A donor in a parabolic dot

The confinement has ω_x = 0.25, ω_y = 0.25 and ω_z = 0.1. In effective atomic units and without spin, H = ½p² + 0.03125x² + 0.03125y² + 0.005z² − 1/r. Enclose E, the lowest level with L_z = m = 1 and odd parity under z → −z, in the 3D continuum.

Bounds, including intermediate ones, are rounded outwards (lower ones down, upper ones up). Gaps and percentages come from the printed numbers.

Expanded, H = H₀ − 1/r with H₀ = ½p² + 0.03125ρ² + 0.005z², where ρ² = x² + y². Its transverse frequency is 0.25. Its spectrum in the sector starts at E₀ = 2·0.25 + 1.5·0.1 = 0.65.

Dropping the harmonic terms leaves the Coulomb level n = 3, so E ≥ −1/18. The tangent 0.03125ρ² ≥ 0.2384 − 0.455/ρ² turns |m| = 1 into 0.3 and n into 2.3, so dropping the well in z, E ≥ 0.1438. Giving 0.18p² to the attraction puts its level n = 3 at −(1/18)/0.36. Then H₀ − 0.18p² starts at 0.65·√0.64 ≥ 0.5200. Together, E ≥ 0.3656. From above, the trial function r² e^(−λr) with nℓ = 3d has ⟨H⟩ = 0.5λ² − (1/3)λ + 0.28/λ², and λ = 0.96 gives E ≤ 0.4447.

To prove E ≥ ε, show that H − ε has no negative eigenvalue. For a share t of the kinetic energy, write H − ε = [t(p² + λ²)/2 − 1/r] + W. The bracket is diagonal in the Sturmians, which are Coulomb functions with the common exponent λ and ⟨1/r⟩ = 1. Its entries are tλn − 1, with n = radial nodes + ℓ + 1, so only the first few are negative. If W ≥ 0, then W ≥ WP(PWP)⁻¹PW for any projector P (Aronszajn), and with P on a few Sturmians that leaves a finite matrix. For one function φ, with w = ⟨s, Wφ⟩ on each Sturmian s, the determinant changes sign, so that one negative eigenvalue is lifted, if ⟨φ, Wφ⟩ + Σw²/(tλn − 1) < 0. Sturmians left out of a table have w = 0.

Take t = 0.28, λ = 1.1 and ε = 0.3821. Then H₀ − 0.14p² starts at 0.65·√0.72 ≥ 0.55154. That is at least ε + tλ²/2 = 0.5515, so W ≥ 0. For the single Sturmian φ with nℓ = 3d,
  Wφ = [2.376/r − 0.9871 + 0.03125ρ² + 0.005z²]φ.
The table has each operator's element between s and φ at λ = 1. By scaling, w is their sum with the weights −0.9871/1.1 ≈ −0.89736, 0.03125/1.1³ ≈ 0.023479 and 0.005/1.1³ ≈ 0.0037566, plus 2.376 for s = φ.
s (nℓ) | overlap | ρ² | z² | w | tλn − 1 | w²/(tλn − 1)
3d | 3 | 24 | 18 | 0.3150 | −0.076 | −1.306
4d | −√6/2 | −12√6 | −9√6 | 0.3261 | 0.232 | 0.4584
5d | 0 | 24√21/7 | 18√21/7 | 0.4132 | 0.54 | 0.3162
5g | 0 | −30√14/7 | 30√14/7 | −0.3163 | 0.54 | 0.1853
6d | 0 | −6√14/7 | −9√14/14 | −0.08434 | 0.848 | 0.008388
6g | 0 | 6√35/7 | −6√35/7 | 0.1000 | 0.848 | 0.01179
The last column and ⟨φ, Wφ⟩ = 0.3150 add up to −0.011 < 0. That lifts the bracket's only negative entry, so E ≥ 0.3821.

A mixture φ = Σ c·s does better, at t = 0.22, λ = 1.3 and ε = 0.384. Then H₀ − 0.11p² starts at 0.65·√0.78 ≥ 0.57406. That covers ε + tλ²/2 = 0.5699. With ⟨X⟩ for ⟨s, Xφ⟩ at λ = 1.3,
  w = ⟨s, Wφ⟩ = 1.014·n·c − 1.229⟨1⟩ + 0.03125⟨ρ²⟩ + 0.005⟨z²⟩.
s (nℓ) | c | ⟨1⟩ | ⟨ρ²⟩ | ⟨z²⟩ | w | tλn − 1 | w²/(tλn − 1)
3d | 20 | 53.691 | 309.45 | 257.64 | 5.812 | −0.142 | −237.9
4d | −8 | −43.458 | −482.08 | −413.71 | 3.828 | 0.144 | 101.8
5d | 0 | 9.6286 | 321.69 | 297.01 | −0.2957 | 0.43 | 0.20
5g | 2 | 7.692 | −177.4 | 327.6 | −3.219 | 0.43 | 24.10
6d | 1 | 4.6154 | −25.531 | −53.285 | −0.6526 | 0.716 | 0.59
6g | 0 | −2.433 | 55.74 | −198.2 | 3.741 | 0.716 | 19.55
7d | 0 | −2.3077 | −98.451 | −62.459 | −0.5527 | 1.002 | 0.30
7g | 0 | 0 | 54.07 | 6.687 | 1.723 | 1.002 | 2.963
7i | 0 | 0 | −50.83 | 50.83 | −1.334 | 1.002 | 1.776
8d | 0 | 0 | 58.85 | 42.53 | 2.052 | 1.288 | 3.269
8g | 0 | 0 | −45.77 | 35.64 | −1.252 | 1.288 | 1.217
8i | 0 | 0 | 13.59 | −13.59 | 0.3567 | 1.288 | 0.099
9d | 0 | 0 | −11.21 | −8.404 | −0.3923 | 1.574 | 0.098
9g | 0 | 0 | 10.43 | −10.43 | 0.2738 | 1.574 | 0.048
Here Σ cw = 78.53 and the last column sums to −81.89. Their total is negative, so E ≥ 0.384.

Now P takes all Sturmians with n ≤ N. The upper bound is Rayleigh–Ritz's in the same shells, with its own λ, and both are checked in interval arithmetic.
N | functions | λ | t | lower | upper | gap/binding | seconds, given λ
3 | 1 | 1.1 | 0.28 | 0.3821 | 0.445 | 0.24 | 0.01
4 | 2 | 1.4 | 0.201 | 0.3840 | 0.421 | 0.14 | 0.01
5 | 4 | 1.1 | 0.2752 | 0.3867 | 0.3952 | 0.032 | 0.02
7 | 9 | 1.1 | 0.2744 | 0.38756 | 0.3890 | 0.0055 | 0.02
9 | 16 | 1.5 | 0.1787 | 0.387908 | 0.38809 | 6.9e-4 | 0.02
12 | 30 | 1.5 | 0.1787 | 0.3879676 | 0.3879760 | 3.2e-5 | 0.02
16 | 56 | 2 | 0.1122 | 0.387973128 | 0.387973220 | 3.5e-7 | 0.03
The binding energy obeys 0.262026780 ≤ E₀ − E ≤ 0.262026872, and relative gaps use its lower end. The earlier lower bounds fall short of the best upper one by 169% (free atom), 93% (tangent), 8.5% (shared kinetic energy), 2.2% (one-function projection) and 1.5% (mixture).

Keeping only the lowest angular momenta, at N = 12 and the same λ, with t searched afresh:
max ℓ | its weight in ψ at N = 16 (uncertified) | lower | upper
2 | 0.9321 | 0.3855 | 0.414
4 | 0.0641 | 0.38788 | 0.3905
6 | 0.0036 | 0.387958 | 0.38818
8 | 1.9e-4 | 0.3879664 | 0.387989

The best Ritz function's moments (uncertified), with the first trial's in brackets, are ⟨1/r⟩ ≈ 0.287 (0.320), ⟨ρ²⟩ ≈ 6.99 (8.68) and ⟨z²⟩ ≈ 9.47 (6.51).

Other levels, bounded the same way:
sector | level | lower | upper | level − E ≥ | ≤
m = 0, even in z | 1 | −0.44294 | −0.44293 | −0.83092 | −0.83090
m = 0, odd in z | 1 | 0.06797 | 0.06798 | −0.32001 | −0.31999
m = 1, even in z | 1 | 0.16230 | 0.16231 | −0.22568 | −0.22566

Varying a factor on the confining frequencies:
factor | E₀ | binding at least | at most
0.3 | 0.195 | 0.15519 | 0.15520
0.7 | 0.455 | 0.22328 | 0.22329
1 | 0.65 | 0.26202 | 0.26203
1.4 | 0.91 | 0.30557 | 0.30559